Weighted clusters for the spin-1/2 XY model on the simplex-decorated martini lattice, J = (1, 1, 1, 1, 1), Δ = 0

Spins 1/2 sit on the infinite martini lattice with every site replaced by a fully connected group of sites, one for each of its bonds. Its 2D cell has twelve sites (A1 to A3, B1 to B6, C1 to C3), and C2(0,−1) is C2 shifted by (0,−1) cells. Each cell's 18 bonds form five symmetry classes:
class 1, J₁ = 1: A1–B1, A1–B3, A2–B2, A2–B4, A3–B5, A3–B6 (making three-site paths)
class 2, J₂ = 1: B1–B3, B2–B4, B5–B6 (making dimers)
class 3, J₃ = 1: C1–C2, C1–C3, C2–C3 (making triangles)
class 4, J₄ = 1: B1–B2, B3–B5, B4–B6 (making dimers)
class 5, J₅ = 1: A1–C2(0,−1), A2–C1, A3–C3(−1,0) (making dimers)
H = Σ J (SˣᵢSˣⱼ + SʸᵢSʸⱼ + Δ SᶻᵢSᶻⱼ) counts each bond once, with Δ = 0 and ħ = 1. Bound the ground-state energy per site, e.

Bounds are rounded outwards (lower ones down, upper ones up). Gaps and percentages come from the printed numbers.

Let t₁, t₂, t₃, t₄, t₅ be the means of ⟨SˣSˣ + SʸSʸ⟩ over each class and z₁, z₂, z₃, z₄, z₅ those of ⟨SᶻSᶻ⟩ over each class. Then e = 0.5 t₁ + 0.25 t₂ + 0.25 t₃ + 0.25 t₄ + 0.25 t₅. One bond splits by its total Sᶻ, with levels −0.5, 0.5, 0. Term by term, e ≥ −(3/2) × 0.5 = −0.7500.

Any state bounds e from above. These repeat a unit along the given cell vectors, perhaps with commuting or disjoint gates on top, so that interval arithmetic can evaluate them on the infinite lattice.
optimized unit | repeated by | e ≤
24 unentangled spins | (1,0) (1,−2) | −0.2457
twelve spins with 18 commuting gates exp(−iθSᶻSᶻ), one a bond, in local axes | (1,0) (0,1) | −0.2912
one 12-site cluster | (1,0) (0,1) | −0.3054
two 12-site clusters joined by four 4-site gates | (1,0) (1,−2) | −0.3189

For Anderson's cluster bound, spread one cell's total couplings, 6 for t₁, 3 for t₂, 3 for t₃, 3 for t₄, 3 for t₅, 0 for z₁, 0 for z₂, 0 for z₃, 0 for z₄ and 0 for z₅, over the matching terms in a cluster, to make an operator W. Averaged over its symmetry copies, ⟨W⟩ = 12e in the ground state, so e ≥ λ/12 for its lowest eigenvalue λ. The weights can be tuned, and other terms added with weights that cancel over equivalent places, since neither changes that average. These are five of 38 clusters tried with tuned weights, each the best trade-off of bound and simplicity in its size range, except IV, picked as a weaker contrast:
I, A1 with its three neighbours and four further sites: A1, C2(0,−1), B1, B3, C1(0,−1), C3(0,−1), B2, B5
II, B1 with its three neighbours and six further sites: B1, B3, A1, B2, B4, A2, B5, C2(0,−1), C3(0,−1), C1(0,−1)
III, A1 with its three neighbours and eight further sites: A1, C2(0,−1), B1, B3, C1(0,−1), C3(0,−1), B2, B5, B4, B6, A2, A3
IV, a class-3 bond with two of its three neighbours and eight further sites: C1, C2, A2, A1(0,1), B4, B3(0,1), B2, B1(0,1), B6, B5(0,1), B1, B2(0,1)
V, A1 with its three neighbours and ten further sites: A1, C2(0,−1), B1, B3, C1(0,−1), C3(0,−1), B2, B5, B4, B6, A2, A3, C1, C3(−1,0)

The table has certified lower bounds on e, with the number of free weights in brackets. The gap is from a row's best bound to the best trial state's energy, relative to that energy's magnitude, 0.3189.
cluster | sites | bonds by class | equal weights | tuned weights | added pair terms | added four-site terms | gap | seconds
I | 8 | 2+1+3+2+1 | −0.3620 | −0.3416 (2) | none free | none free | 7.1% | 0.3
II | 10 | 4+2+3+2+1 | −0.3786 | −0.3349 (14) | −0.3345 (44) | not run | 4.9% | 1
III | 12 | 6+3+3+3+1 | −0.3654 | −0.3344 (10) | −0.3342 (26) | not run | 4.8% | 2
IV | 12 | 4+2+1+4+2 | −0.3788 | −0.3788 (4) | −0.3788 (12) | not run | 19% | 0.5
V | 14 | 6+3+3+3+3 | −0.3509 | −0.3325 (12) | −0.3323 (46) | not run | 4.2% | 21
On V, tuned weights close 58% of the gap from −0.3509 and added pair terms 0.63%. The 10 sites of II beat the 12 of IV by 0.0443.

Number the sites of I from 1 to 8. Each row's terms share its weight evenly.
for | terms | equal weight | mean in a ground state of that W | tuned weight
t₁ | 1–3, 1–4 | 6 | −0.098 | 6
t₂ | 3–4 | 3 | −0.207 | 3
t₃ | 2–5, 2–6 | 2 | 0.000 | 2.464
t₃ | 5–6 | 1 | −0.500 | 0.536
t₄ | 3–7, 4–8 | 3 | −0.419 | 3
t₅ | 1–2 | 3 | −0.459 | 3
z₁ | 1–3, 1–4 | 0 | −0.025 | 0
z₂ | 3–4 | 0 | −0.066 | 0
z₃ | 2–5, 2–6 | 0 | 0.000 | 0.051
z₃ | 5–6 | 0 | −0.250 | −0.051
z₄ | 3–7, 4–8 | 0 | −0.177 | 0
z₅ | 1–2 | 0 | −0.213 | 0
Equal weights let t₃ be −0.500 on 5–6 but 0.000 on the equivalent 2–5. Tuning gives these two terms the weights 0.54 and 1.2, and both means become −0.126 in a mixture of the tuned W's lowest states. For total Sᶻ = 0, 1, 2, 3, 4, W's lowest levels are −4.0988, −4.0986, −3.5952, −2.3507, 0.0000. With these rounded weights, interval Cholesky factorization proves W ≥ −4.0989, so e ≥ −0.3416.

The best lower bound is the table's entry for V with added pair terms, whose certificate isn't printed. So −0.3323 ≤ e ≤ −0.3189, which is 0.0732 to 0.0866 below the unentangled state's −0.2457. Diagonalizing 12 sites with periods (1,0) (0,1) gives an uncertified −0.3339, which the lower bound rules out for the infinite lattice.
uncertified mean | optimum of cluster V | best trial state | difference × coefficient in e
t₁ | −0.1192 | −0.1087 | 0.0053
t₂ | −0.1405 | −0.1547 | −0.0036
t₃ | −0.1298 | −0.0950 | 0.0087
t₄ | −0.4046 | −0.4022 | 0.0006
t₅ | −0.4155 | −0.4063 | 0.0023
z₁ | −0.0290 | −0.0249 | 0.0000
z₂ | −0.0371 | −0.0413 | 0.0000
z₃ | −0.0316 | −0.0184 | 0.0000
z₄ | −0.1654 | −0.1633 | 0.0000
z₅ | −0.1744 | −0.1667 | 0.0000
The last column adds up to 0.0133, which differs from cluster V's gap of 0.0134 owing to rounding.

Retuning cluster III, without added terms, at other values of Δ gives these bounds, beside some of its uncertified means:
Δ | e ≥ | z₁ | z₂ | z₃ | z₄ | z₅
−0.6 | −0.2753 | 0.01 | −0.0002 | 0.01 | −0.15 | −0.16
−0.4 | −0.2918 | −0.01 | −0.01 | −0.01 | −0.16 | −0.16
−0.2 | −0.3117 | −0.02 | −0.02 | −0.02 | −0.16 | −0.17
0.2 | −0.3594 | −0.04 | −0.04 | −0.04 | −0.17 | −0.18
0.4 | −0.3863 | −0.05 | −0.05 | −0.05 | −0.18 | −0.18
0.8 | −0.4447 | −0.06 | −0.06 | −0.06 | −0.19 | −0.19
Used as a trial state at another Δ, the original ground state has energy e + (0.5 z₁ + 0.25 z₂ + 0.25 z₃ + 0.25 z₄ + 0.25 z₅)(Δ), which can't be below that row's bound. Since e ≤ −0.3189, Δ = 0.8 gives 0.5 z₁ + 0.25 z₂ + 0.25 z₃ + 0.25 z₄ + 0.25 z₅ ≥ (−0.4447 + 0.3189)/0.8 ≥ −0.158 and Δ = −0.6 gives 0.5 z₁ + 0.25 z₂ + 0.25 z₃ + 0.25 z₄ + 0.25 z₅ ≤ (−0.2753 + 0.3189)/(−0.6) ≤ −0.072.